Density-matrix bounds for TlCl as its bond stretches, (8e, 7o)

The bond length is set to r = 2.1, 2.52, 3, 3.7, 4.3, 5 and 6.3 Å. At each point H is the Coulomb Hamiltonian of 8 electrons in the 7 natural orbitals of a ¹A₁ CASSCF/def2-SVP (core potential on Tl) solution, with 15 inner orbitals (8 a₁, 1 a₂, 3 b₁, 3 b₂) kept full. This finite model is defined by its integrals in double precision, and its lower bounds say nothing about the continuum.

Orbitals at 2.52 Å (C2v labels; main atomic weights; outer means beyond the valence shells):
1 (a₁): σ on Cl; Cl 3s 82%, Tl 6p 9%
2 (b₁), 3 (b₂): Cl 3pπ
4 (a₁): σ on Cl; Cl 3p 80%, Cl 3s 12%
5 (a₁): outer Cl dσ
6 (b₁), 7 (b₂): outer Cl dπ

E(r) is H's lowest singlet eigenvalue, in millihartree (mEh) from −630.946 hartree. The correlation energy will mean its depth below the restricted Hartree–Fock solution of H that is reached from Φ, the closed-shell determinant of these orbitals with most weight in that state. How do the lower bounds hold up along this path, and do MP2 or coupled cluster fall below them?

Energy bounds are rounded outwards (lower ones down, upper ones up), and MP2, CCSD and CCSD(T) energies towards E. The bounds' gaps, and the percentages that follow, come from the printed numbers.

⟨H⟩ is linear in the one- and two-electron density matrices (the moments), so its minimum under conditions that every state obeys is a lower bound, here certified in interval arithmetic. The minimizing moments are called the optimum. With annihilators a, occupations n = a†a and their total N, ⟨B†B⟩ ≥ 0 for any linear combination B of monomials aa (D), a†a† (Q) or a†a (G). For aaa (T1) or a†aa (T2), the three-electron terms cancel in ⟨B†B + BB†⟩ ≥ 0. The moments are spin-invariant, and obey the sum rules ⟨X(N − 8)⟩ = ⟨XS_z⟩ = 0 for X = 1 or a†a.

Full CI gives the trial state Ψ (¹A₁), which is numerically exact, so the gaps below are the lower bounds' own slack.
r | natural occupations | weight of Φ | correlation energy | E ≤
2.1 Å | 2.00 1.99 1.99 1.98 0.02 0.01 0.01 | 0.98 | 47.7 | 13.503
2.52 Å | 2.00 1.99 1.99 1.98 0.02 0.01 0.01 | 0.98 | 46.7 | −46.632
3 Å | 2.00 1.99 1.99 1.98 0.02 0.01 0.01 | 0.98 | 44.7 | −24.491
3.7 Å | 2.00 1.99 1.99 1.98 0.01 0.01 0.01 | 0.98 | 42.7 | 24.349
4.3 Å | 2.00 1.99 1.99 1.98 0.01 0.01 0.01 | 0.98 | 42.1 | 57.205
5 Å | 2.00 1.99 1.99 1.99 0.01 0.01 0.01 | 0.98 | 42.5 | 84.604
6.3 Å | 2.00 1.99 1.99 1.98 0.01 0.01 0.01 | 0.98 | 43.5 | 114.452

Lower bounds, with each gap as a share of the correlation energy:
r | DQ | DQG | DQG+T1 | DQG+T1+T2
2.1 Å | −176.4 (398%) | 9.14 (9.1%) | 12.313 (2.5%) | 13.451 (0.11%)
2.52 Å | −231.8 (397%) | −50.90 (9.1%) | −47.829 (2.6%) | −46.678 (0.099%)
3 Å | −199.0 (390%) | −28.74 (9.5%) | −25.699 (2.7%) | −24.530 (0.087%)
3.7 Å | −138.8 (382%) | 20.16 (9.8%) | 23.107 (2.9%) | 24.314 (0.082%)
4.3 Å | −101.9 (378%) | 53.18 (9.6%) | 55.988 (2.9%) | 57.172 (0.078%)
5 Å | −74.1 (373%) | 80.70 (9.2%) | 83.504 (2.6%) | 84.574 (0.071%)
6.3 Å | −47.1 (371%) | 110.55 (9.0%) | 113.393 (2.4%) | 114.424 (0.064%)
mean seconds | 0.07 | 0.1 | 0.2 | 1.0

Next is the DQG optimum, uncertified. An eigenvalue is the least value of a condition's mean square over B with coefficients of norm 1 (– if above −10⁻⁵).
r | DQG gap | largest difference from Ψ's occupations | T1 eigenvalue | T2 eigenvalue | gap closed by T1
2.1 Å | 4.363 | 0.0032 | −0.0035 | −0.0049 | 73%
2.52 Å | 4.268 | 0.0031 | −0.0033 | −0.0047 | 72%
3 Å | 4.249 | 0.0029 | −0.0031 | −0.0043 | 72%
3.7 Å | 4.189 | 0.0028 | −0.0028 | −0.0039 | 70%
4.3 Å | 4.025 | 0.0023 | −0.0025 | −0.0036 | 70%
5 Å | 3.904 | 0.0020 | −0.0024 | −0.0034 | 72%
6.3 Å | 3.902 | 0.0020 | −0.0024 | −0.0035 | 73%

At 2.1 Å, where the DQG gap is largest in mEh, Ψ has the leading weights |2222000⟩ 0.979, |2121110⟩ 0.0041, |2211101⟩ 0.0041 (digits are occupations of that point's natural orbitals, in order). The DQG optimum violates T2, for example on orbitals 2 [Cl 3pπ], 4 [σ on Cl], 5 [outer Cl dσ] and 6 [outer Cl dπ]. Take B₁ = a†₆↓a₆↑a₄↑ and B₂ = a†₅↓a₆↑a₂↑ (braces are anticommutators).
rounded mean of | Ψ | DQG
{B₁†, B₁} = n₄↑n₆↑(1−n₆↓) + (1−n₄↑)(1−n₆↑)n₆↓ = n₆↓ + n₄↑n₆↑ − n₄↑n₆↓ − n₆↑n₆↓ | 0.0028 | 0.0016
{B₂†, B₂} = n₂↑(1−n₅↓)n₆↑ + (1−n₂↑)n₅↓(1−n₆↑) | 0.0023 | 0.0004
{B₁†, B₂} = −[n₆↑ + (1−n₆↑)]a†₄↑a†₅↓a₆↓a₂↑ = −a†₄↑a†₅↓a₆↓a₂↑ | −0.0016 | −0.0024
In the last column the cross term's size exceeds the Cauchy–Schwarz limit √(0.0016×0.0004) = 0.0008. For B = B₁ + B₂, ⟨B†B + BB†⟩ = 0.0016 + 0.0004 − 2×0.0024 = −0.0028, against 0.0019 in Ψ. Alone, this 2×2 block gives E ≥ 9.40, closing 6.0% of the gap.

That optimum also violates T1, for example on orbitals 2 [Cl 3pπ], 4 [σ on Cl], 5 [outer Cl dσ] and 6 [outer Cl dπ]. Take B₁ = a₅↑a₄↓a₂↑ and B₂ = a₆↑a₂↓a₂↑.
rounded mean of | Ψ | DQG
{B₁†, B₁} = n₂↑n₄↓n₅↑ + (1−n₂↑)(1−n₄↓)(1−n₅↑) = 1 − n₂↑ − n₄↓ − n₅↑ + n₂↑n₄↓ + n₂↑n₅↑ + n₄↓n₅↑ | 0.0041 | 0.0040
{B₂†, B₂} = n₂↑n₂↓n₆↑ + (1−n₂↑)(1−n₂↓)(1−n₆↑) | 0.0022 | 0.0002
{B₁†, B₂} = [n₂↑ + (1−n₂↑)]a†₄↓a†₅↑a₆↑a₂↓ = a†₄↓a†₅↑a₆↑a₂↓ | 0.0016 | 0.0024
In the last column the cross term's size exceeds the Cauchy–Schwarz limit √(0.0040×0.0002) = 0.0009. For B = B₁ − 2B₂, ⟨B†B + BB†⟩ = 0.0040 + 4×0.0002 − 4×0.0024 = −0.0048, against 0.0065 in Ψ. Alone, this 2×2 block gives E ≥ 9.19, closing 1.1% of the gap.

At 2.52 Å, Ψ has the leading weights |2222000⟩ 0.980, |2121110⟩ 0.0040, |2211101⟩ 0.0040. The DQG optimum violates T2, for example on orbitals 2 [Cl 3pπ], 4 [σ on Cl], 5 [outer Cl dσ] and 6 [outer Cl dπ]. Take B₁ = a†₆↓a₆↑a₄↑ and B₂ = a†₅↓a₆↑a₂↑.
rounded mean of | Ψ | DQG
{B₁†, B₁} = n₄↑n₆↑(1−n₆↓) + (1−n₄↑)(1−n₆↑)n₆↓ = n₆↓ + n₄↑n₆↑ − n₄↑n₆↓ − n₆↑n₆↓ | 0.0028 | 0.0020
{B₂†, B₂} = n₂↑(1−n₅↓)n₆↑ + (1−n₂↑)n₅↓(1−n₆↑) | 0.0020 | 0.0001
{B₁†, B₂} = −[n₆↑ + (1−n₆↑)]a†₄↑a†₅↓a₆↓a₂↑ = −a†₄↑a†₅↓a₆↓a₂↑ | −0.0015 | −0.0024
In the last column the cross term's size exceeds the Cauchy–Schwarz limit √(0.0020×0.0001) = 0.0004. For B = B₁ + B₂, ⟨B†B + BB†⟩ = 0.0020 + 0.0001 − 2×0.0024 = −0.0027, against 0.0018 in Ψ. Alone, this 2×2 block gives E ≥ −50.59, closing 7.3% of the gap.

That optimum also violates T1, for example on orbitals 2 [Cl 3pπ], 4 [σ on Cl], 5 [outer Cl dσ] and 6 [outer Cl dπ]. Take B₁ = a₆↓a₅↑a₂↑ and B₂ = a₅↓a₅↑a₄↑.
rounded mean of | Ψ | DQG
{B₁†, B₁} = n₂↑n₅↑n₆↓ + (1−n₂↑)(1−n₅↑)(1−n₆↓) = 1 − n₂↑ − n₅↑ − n₆↓ + n₂↑n₅↑ + n₂↑n₆↓ + n₅↑n₆↓ | 0.0028 | 0.0024
{B₂†, B₂} = n₄↑n₅↑n₅↓ + (1−n₄↑)(1−n₅↑)(1−n₅↓) | 0.0036 | 0.0005
{B₁†, B₂} = [n₅↑ + (1−n₅↑)]a†₂↑a†₆↓a₅↓a₄↑ = a†₂↑a†₆↓a₅↓a₄↑ | 0.0015 | 0.0024
In the last column the cross term's size exceeds the Cauchy–Schwarz limit √(0.0024×0.0005) = 0.0011. For B = B₁ − B₂, ⟨B†B + BB†⟩ = 0.0024 + 0.0005 − 2×0.0024 = −0.0019, against 0.0034 in Ψ. Alone, this 2×2 block gives E ≥ −50.76, closing 3.3% of the gap.

At 6.3 Å, Ψ has the leading weights |2222000⟩ 0.984, |2121110⟩ 0.0030, |2211101⟩ 0.0030. The DQG optimum violates T2, for example on orbitals 2 [Cl 3pπ], 4 [Cl 3pσ], 5 [outer Cl dσ] and 6 [outer Cl dπ]. Take B₁ = a†₆↓a₆↑a₄↑ and B₂ = a†₅↓a₆↑a₂↑.
rounded mean of | Ψ | DQG
{B₁†, B₁} = n₄↑n₆↑(1−n₆↓) + (1−n₄↑)(1−n₆↑)n₆↓ = n₆↓ + n₄↑n₆↑ − n₄↑n₆↓ − n₆↑n₆↓ | 0.0020 | 0.0011
{B₂†, B₂} = n₂↑(1−n₅↓)n₆↑ + (1−n₂↑)n₅↓(1−n₆↑) | 0.0018 | 0.0005
{B₁†, B₂} = −[n₆↑ + (1−n₆↑)]a†₄↑a†₅↓a₆↓a₂↑ = −a†₄↑a†₅↓a₆↓a₂↑ | −0.0012 | −0.0018
In the last column the cross term's size exceeds the Cauchy–Schwarz limit √(0.0011×0.0005) = 0.0007. For B = B₁ + B₂, ⟨B†B + BB†⟩ = 0.0011 + 0.0005 − 2×0.0018 = −0.0020, against 0.0014 in Ψ. Alone, this 2×2 block, the better of two tried, gives E ≥ 110.80, closing 6.4% of the gap.

MP2, CCSD (iterated from the CISD amplitudes) and CCSD(T) are floating-point values for the same H, on the restricted Hartree–Fock solution that Φ relaxes to.
r | HOMO–LUMO gap (hartree) | MP2 | CCSD | CCSD(T)
2.1 Å | 1.18 | 19.5 | 13.79 | 13.584
2.52 Å | 1.15 | −41.1 | −46.37 | −46.557
3 Å | 1.16 | −19.2 | −24.26 | −24.427
3.7 Å | 1.23 | 29.5 | 24.56 | 24.401
4.3 Å | 1.36 | 62.2 | 57.403 | 57.250
5 Å | 1.48 | 89.6 | 84.785 | 84.646
6.3 Å | 1.53 | 119.6 | 114.635 | 114.496
All the values shown lie above the upper bounds, and so above E.

One point's lower bound and another's upper bound enclose E(6.3 Å) − E(2.52 Å), which the trial energies put at 161.084.
conditions | at least | at most | width over that
DQG | 110.55 − (−46.632) = 157.182 | 114.452 − (−50.90) = 165.352 | 5.1%
DQG+T1 | 113.393 − (−46.632) = 160.025 | 114.452 − (−47.829) = 162.281 | 1.4%
DQG+T1+T2 | 114.424 − (−46.632) = 161.056 | 114.452 − (−46.678) = 161.13 | 0.046%
DQG proves that 2.52 Å is the lowest of these points in this orbital space, whereas DQ cannot rule out 2.1 Å, 3 Å, 3.7 Å, 4.3 Å, 5 Å or 6.3 Å.